Relaxation rate of a birth–death process with saturable gain

A count n = 0, 1, 2, … rises by one at rate b(n) = 0.1n(n − 1) + 8(n + 1)/(n + 6) (pairwise autocatalysis + saturable gain) and falls by one at rate d(n) = 0.05n(n − 1)(n − 2) + 6 min(n, 3) (three-body loss + service). Bound the generator's gap Δ, with no cut-off on n.

Bounds are rounded outwards (lower ones down, upper ones up), and the constant B in Hardy's inequality is rounded up. Percentages come from the printed bounds.

For any observable f, the differences f(n+1) − f(n) decay under a tridiagonal matrix whose row n is −d(n), a(n) = b(n) + d(n+1), −b(n+1). Constants drop out, so its lowest level is Δ. A positive trial vector with successive ratios v(n) gives Chen's Barta-type bound Δ ≥ inf κ(n), κ = a(n) − d(n)/v(n−1) − b(n+1)v(n).
With v = 1, κ = (3n⁴ + 32n³ + 35n² − 294n − 800)/[20(n + 6)(n + 7)] for n ≥ 3, and runs 106/21, 178/35, 481/90, −13/90, 7/11, 56/33, …. Its least value is at n = 3, and gives no bound.
With v = 8/5, κ = (15n⁵ + 222n⁴ + 683n³ − 1180n² + 26964n + 148720)/[800(n + 6)(n + 7)] for n ≥ 3, and runs 3.676, 5.416, 7.351, 3.598, 221/55, 4.972, …. Its least value is at n = 3, so Δ ≥ 3.59.

From π(n+1)/π(n) = b(n)/d(n+1), the equilibrium π runs 0.785, 0.174, 0.033, 0.0058, …, with median 0. Hardy's inequality gives Δ ≥ 1/(4B), where B is the largest product of a tail's probability and the resistance Σ1/(πb) between it and the median. From the unrounded π, the largest is 0.215 × 0.956 for n ≥ 1. So Δ ≥ 1/(4 × 0.206) ≥ 1.21.

To force κ ≥ x, take p(n) = b(n+1)v(n) from the pivots p(n) = a(n) − x − b(n)d(n)/p(n−1):
n | b | d | a | p at x = 4.8, rounded down | at 4.9, up
0 | 4/3 | 0 | 22/3 | 2.53 | 2.44
1 | 16/7 | 6 | 100/7 | 4.06 | 3.77
2 | 3.2 | 12 | 21.5 | 7.24 | 6.42
3 | 187/45 | 18.3 | 1051/45 | 8.05 | 6.62
4 | 5.2 | 19.2 | 26.2 | 8.99 | 6.22
5 | 70/11 | 21 | 334/11 | 10.6 | 3.98
6 | 23/3 | 24 | 217/6 | – | −14.9
As p(5) ≥ (4/3)b(6), continue with v = 4/3. Then κ(6 + j) − 4.8 ≥ (3j⁵ + 148j⁴ + 2759j³ + 23142j² + 78496j + 45024)/[240(j + 12)(j + 13)] ≥ 0, so Δ ≥ 4.8. The pivot −14.9 shows that a finite block has a level at or below 4.9, so Δ ≤ 4.9.

The same two tests, with x optimized:
pivots kept | tail v | Δ ≥ | Δ ≤ | width over the best upper bound | seconds
2 | 15/8 | 3.84 | 5.74 | 39% | 0.2
3 | 15/8 | 3.84 | 5.28 | 30% | 0.2
5 | 3/2 | 4.774 | 4.98 | 4.2% | 0.2
7 | 51/50 | 4.8511 | 4.880 | 0.60% | 0.2
9 | 1 | 4.85277 | 4.8566 | 0.079% | 0.2
10 | 1 | 4.85324 | 4.85427 | 0.021% | 0.1
12 | 1 | 4.85343 | 4.85349 | 0.0012% | 0.1

So 4.85343 ≤ Δ ≤ 4.85349, a width of 0.0012% of the upper bound. Hardy reaches 25% of that bound, and v = 8/5 reaches 74%. The test function n has ⟨b⟩/Var n ≈ 1.59/0.322, about 1.02 times that bound (uncertified).